Weighted Anderson clusters for a spin-(1, ½, ½, ½) Heisenberg strip with four sites and one hexagon per cell

Each cell n ∈ ℤ has spins aₙ, bₙ, cₙ and dₙ of lengths 1, ½, ½ and ½ (ħ = 1), and

H = Σₙ [aₙ·bₙ − aₙ·cₙ − dₙ·aₙ₊₁ − bₙ·bₙ₊₁ + cₙ·dₙ].

Bound the ground-state energy per cell, e, by sharing each coupling among its copies in a finite cluster, equally and then optimally.

Gaps come from the printed, rounded bounds.

If the translates of K add up to H, then e is at least K's lowest level. All bounds are verified and rounded outwards. On the consecutive sites a₁, b₁, c₁, d₁, a₂, b₂ (written a₁…b₂), equal shares give

K = (1/2) (a₁·b₁ + a₂·b₂) − a₁·c₁ − d₁·a₂ − b₁·b₂ + c₁·d₁.

The sectors of K begin at −2.3921 for total spin 0 (6 multiplets), −2.311 for 1 (13), −1.806 for 2 (11), −1.193 for 3 (5) and −0.5 for 4 (1). So e ≥ −2.393.

On a₁…c₂, equal shares give

K = (1/2) (a₁·b₁ + a₂·b₂) − (1/2) (a₁·c₁ + a₂·c₂) − d₁·a₂ − b₁·b₂ + c₁·d₁.

The sectors of K begin at −2.389 for total spin ½ (19 multiplets), −2.356 for 3/2 (24), −1.799 for 5/2 (16), −1.188 for 7/2 (6) and −0.5 for 9/2 (1). So e ≥ −2.389.

The lowest multiplet has ⟨a₁·b₁⟩ = −0.90 and ⟨a₂·b₂⟩ = −0.84; ⟨a₁·c₁⟩ = 0.35 and ⟨a₂·c₂⟩ = 0.46. To first order, moving part of a positive coupling to a copy with a higher mean, or of a negative coupling to a copy with a lower mean, raises the level. Optimizing and rounding gives

K = 0.25 a₁·b₁ + 0.75 a₂·b₂ − 0.75 a₁·c₁ − 0.25 a₂·c₂ − d₁·a₂ − b₁·b₂ + c₁·d₁.

The sectors of K begin at −2.370 for total spin ½, −2.316 for 3/2, −1.937 for 5/2, −1.386 for 7/2 and −0.5 for 9/2. So e ≥ −2.370. This cluster's −2.369 in the table below uses the shares before rounding.

Matrix-product states of bond dimension χ give e ≤ −2.166 (χ = 2), −2.261 (χ = 4), −2.280 (χ = 8), −2.289 (χ = 16) and −2.290 (χ = 32 to 48). For 11 of the 21 clusters tried, picked by their results, the table has the lower bound with equal shares, that level's total spin, and the bound with optimized shares. A gap is the distance to −2.290 as a fraction of |e| ≈ 2.290.

cluster | spins | states | equal shares | total spin | gap | optimized | gap | time
a₁…b₂ | 6 | 144 | −2.393 | 0 | 4.5% | −2.393 | 4.5% | 0.02 s
a₁…c₂ | 7 | 288 | −2.389 | ½ | 4.3% | −2.369 | 3.4% | 0.04 s
a₁…d₂ | 8 | 576 | −2.401 | 0 | 4.8% | −2.369 | 3.4% | 0.09 s
b₁…a₃ | 8 | 576 | −2.574 | 1 | 12% | −2.541 | 11% | 0.07 s
c₁…b₃ | 8 | 576 | −2.401 | 0 | 4.8% | −2.369 | 3.4% | 0.08 s
d₁…c₃ | 8 | 576 | −2.413 | 2 | 5.4% | −2.360 | 3.1% | 0.08 s
c₁…c₃ | 9 | 1152 | −2.391 | ½ | 4.4% | −2.353 | 2.8% | 0.1 s
b₁…c₃ | 10 | 2304 | −2.451 | 1 | 7.0% | −2.350 | 2.6% | 0.3 s
a₁…b₃ | 10 | 3456 | −2.341 | ½ | 2.2% | −2.317 | 1.2% | 0.3 s
a₁…c₃ | 11 | 6912 | −2.349 | 1 | 2.6% | −2.312 | 0.96% | 0.7 s
d₁…c₄ | 12 | 13824 | −2.361 | 3/2 | 3.1% | −2.309 | 0.83% | 2 s

So −2.309 ≤ e ≤ −2.290. The lower bound comes from the row d₁…c₄, whose shares are listed below. The cluster b₁…a₃, which cuts a₁·b₁, a₁·c₁, b₀·b₁ on the left and a₃·b₃, a₃·c₃, b₂·b₃ on the right, leaves an optimized gap of 0.251, which is 3.6 times the 0.070 of d₁…c₃, which cuts b₁·b₂, c₁·d₁ on the left and b₃·b₄, c₃·d₃ on the right. On b₁…c₃ optimizing gains 0.101. With the rest kept equal, reweighting aₙ·bₙ and cₙ·dₙ alone recovers 11% of the unrounded gain; aₙ·cₙ, dₙ·aₙ₊₁ and bₙ·bₙ₊₁ alone, 71% (separate gains need not add up).

On d₁…c₄, the rounded shares below, listed from left to right, prove e ≥ −2.309. At the optimum, some state of the lowest level gives all copies of a term one mean. The means are uncertified.

term | copies' means at equal shares | new shares | common mean at the optimum | trial state
aₙ·bₙ | −0.89, −0.84, −0.89 | 0.12, 0.76, 0.12 | −0.893 | −0.898
aₙ·cₙ | 0.35, 0.35, 0.46 | −0.35, −0.6, −0.05 | 0.390 | 0.387
dₙ·aₙ₊₁ | 0.46, 0.35, 0.35 | −0.05, −0.6, −0.35 | 0.390 | 0.387
bₙ·bₙ₊₁ | 0.11, 0.11 | −0.5, −0.5 | 0.075 | 0.060
cₙ·dₙ | −0.61, −0.61 | 0.5, 0.5 | −0.560 | −0.559

With coupling J on aₙ·bₙ and cₙ·dₙ, the cluster a₁…c₂ has these rounded best shares. The upper bounds use χ ≤ 16.

J | equal-share bound | shares of aₙ·bₙ | aₙ·cₙ | e ≥ | e ≤
0.25 | −1.445 | 0.12, 0.13 | −0.82, −0.18 | −1.441 | −1.391
0.5 | −1.716 | 0.2, 0.3 | −0.8, −0.2 | −1.705 | −1.625
1.5 | −3.149 | 0.5, 1 | −0.75, −0.25 | −3.123 | −3.050
2 | −3.950 | 0.8, 1.2 | −0.9, −0.1 | −3.914 | −3.851